Bounds on the strength of the ²A″ → ²A′ line of HNF

HNF lies in the yz plane, with z pointing from N to F and H on the +y side. It has N–H = 1.04 Å, N–F = 1.36 Å and ∠HNF = 100°. Ĥ is the Coulomb Hamiltonian of 13 electrons (4 more are frozen) in 9 orbitals: 3a′² 4a′² 5a′² 1a″² 6a′² 7a′² 2a″¹ of Hartree–Fock (ROHF) in cc-pVDZ, and the 2 virtual combinations closest to the STO-3G space. Its rounded integrals define a finite-basis problem, not the continuum one. Energies are in mEh, with totals counted from E(ROHF) = −154.359 Eh. The spin-averaged Fock levels are 3a′ −1646 (82% on F), 4a′ −1083 (59% on N), 5a′ −746 (60% on F), 1a″ −690 (94% on F), 6a′ −675 (68% on F), 7a′ −511 (63% on N), 2a″ −184 (94% on N), 8a′ 416 (64% on N) and 9a′ 525 (59% on H). Percentages are uncertified weights of orbitals on atoms and, below, of vectors in excitations i → a of the ROHF determinant (only the largest are listed). The active orbitals are then relaxed to minimize the mean energy of the two states below (CASSCF), and keep their names.

ψ₀ is the lowest of 910 ²A″ states and ψ₁ the lowest of 980 ²A′ states (in Cs), ω above it. Bound T = |⟨ψ₁|Σx|ψ₀⟩|, with the sum over electrons, in bohr, and this component's oscillator strength f = ⅔ωT² (ω in Eh), given sharp floors under the next level of each symmetry. The trial pairs φ₀, φ₁ start from the determinant with ROHF's occupations and its best combination of single excitations (rank 0/1), and are improved by the Ritz method in their Krylov spaces. Bounds are rounded outwards. Widths are taken from the printed bounds; other table entries, intermediate steps and diagnostics use unrounded values.

As an exception, the bounds on f come from the printed ones on T and ω. The sines s₀ and s₁ and the margin e are rounded up, and the percentage after “at least” down.

ψ₁ is 94% 7a′ → 2a″. The second levels, rounded down and proved by untimed Cholesky factorizations, are β = 244 for ²A″ (82% 1a″ → 2a″) and 231 for ²A′ (82% 6a′ → 2a″). Filling the highest eigenvalues of x in these orbitals, 0.76, 0.58, 0, 0, 0, 0 and 0, with 13 electrons gives ‖Σx‖ ≤ 2.7.

A trial state with mean energy E and spread σ is within an angle tan θ ≤ σ/(β − E) of its target; call the resulting sines s₀ and s₁. Let t = |⟨φ₁|Σx|φ₀⟩|, and let Δ_j = √(‖Σx φ_j‖² − t²) be the size of whatever else the operator makes of φ_j. Splitting each ψ along and across its φ, Cauchy–Schwarz puts T within e = s₁Δ₀ + s₀Δ₁ + s₀s₁‖Σx‖ of t cos θ₀ cos θ₁.

At Krylov 6, tan θ₀ ≤ 29.87/(244 + 72.4) and tan θ₁ ≤ 40.26/(231 − 45.8), so s₀ = 0.0940 and s₁ = 0.213. There t = 0.2806, Δ₀ = 0.670 (86% 4a′ → 2a″ and 4.8% 6a′ → 2a″) and Δ₁ = 0.237 (51% 7a′ → 8a′ and 19% 7a′ → 9a′). So e = 0.213×0.670 + 0.0940×0.237 + 0.0940×0.213×2.7 ≈ 0.22, and T lies between 0.9729×0.2806 − e and 0.2806 + e, in [0.05, 0.50]. Temple's corrections σ²/(β − E) are 2.82 and 8.75, which put ω in [109, 121] about E₁ − E₀ = 118.1.
trial pair | dimensions | ms | t | Δ₀ | Δ₁ | s₀ | s₁ | T | ω | f
rank 0/1 | 1/11 | 0.4 | 0.2866 | 0.686 | 0.215 | 0.840 | 0.954 | [0, 3.3] | [−1033, 690] | ≤ 5.1
Krylov 2 | 2/2 | 5 | 0.2855 | 0.679 | 0.235 | 0.410 | 0.613 | [0, 1.5] | [14, 181] | [0, 0.28]
Krylov 4 | 4/4 | 10 | 0.2838 | 0.672 | 0.236 | 0.135 | 0.248 | [0, 0.58] | [106, 125] | [0, 0.029]
Krylov 6 | 6/6 | 14 | 0.2806 | 0.670 | 0.237 | 0.0940 | 0.213 | [0.05, 0.50] | [109, 121] | [0, 0.021]
Krylov 8 | 8/8 | 19 | 0.2757 | 0.671 | 0.236 | 0.0548 | 0.159 | [0.12, 0.42] | [112.7, 118.5] | [0.001, 0.014]
Krylov 12 | 12/12 | 28 | 0.2697 | 0.672 | 0.235 | 0.0127 | 0.0393 | [0.238, 0.301] | [116.89, 117.24] | [0.0044, 0.0071]
Krylov 16 | 16/16 | 37 | 0.2678 | 0.673 | 0.236 | 0.00245 | 0.0133 | [0.258, 0.278] | [117.128, 117.164] | [0.00519, 0.00604]
Krylov 24 | 24/24 | 55 | 0.2671 | 0.673 | 0.236 | 4.46×10⁻⁵ | 0.00113 | [0.2663, 0.2679] | [117.154, 117.156] | [0.005538, 0.005606]

At Krylov 24, 99% of e comes from the upper state's angle alone; the upper state is 187 below its β, and the lower one 317. T's interval, of first order in the errors, is 0.60% of its middle wide, while ω's, of second order, is 0.0017%. This space has no diffuse or outer correlating orbitals, so the real line can lie far from the model's. The starting pair gives f = 0.00623, at least 11% too high.

Varying N–F, with new orbitals, Krylov 24 gives (omitting any geometry where the exact T or ω is too small, or ψ₁ is far from the starting φ₁):
N–F | upper state | s₀ | s₁ | T | ω
1.20 Å | 96% 7a′ → 2a″ | 1.75×10⁻⁵ | 0.000273 | [0.26138, 0.26176] | [119.368, 119.369]
1.36 Å | 94% 7a′ → 2a″ | 4.46×10⁻⁵ | 0.00113 | [0.2663, 0.2679] | [117.154, 117.156]
1.60 Å | 87% 7a′ → 2a″ | 0.000790 | 0.0319 | [0.234, 0.279] | [116.728, 116.804]

The energy ω falls at each step from 1.20 Å to 1.60 Å.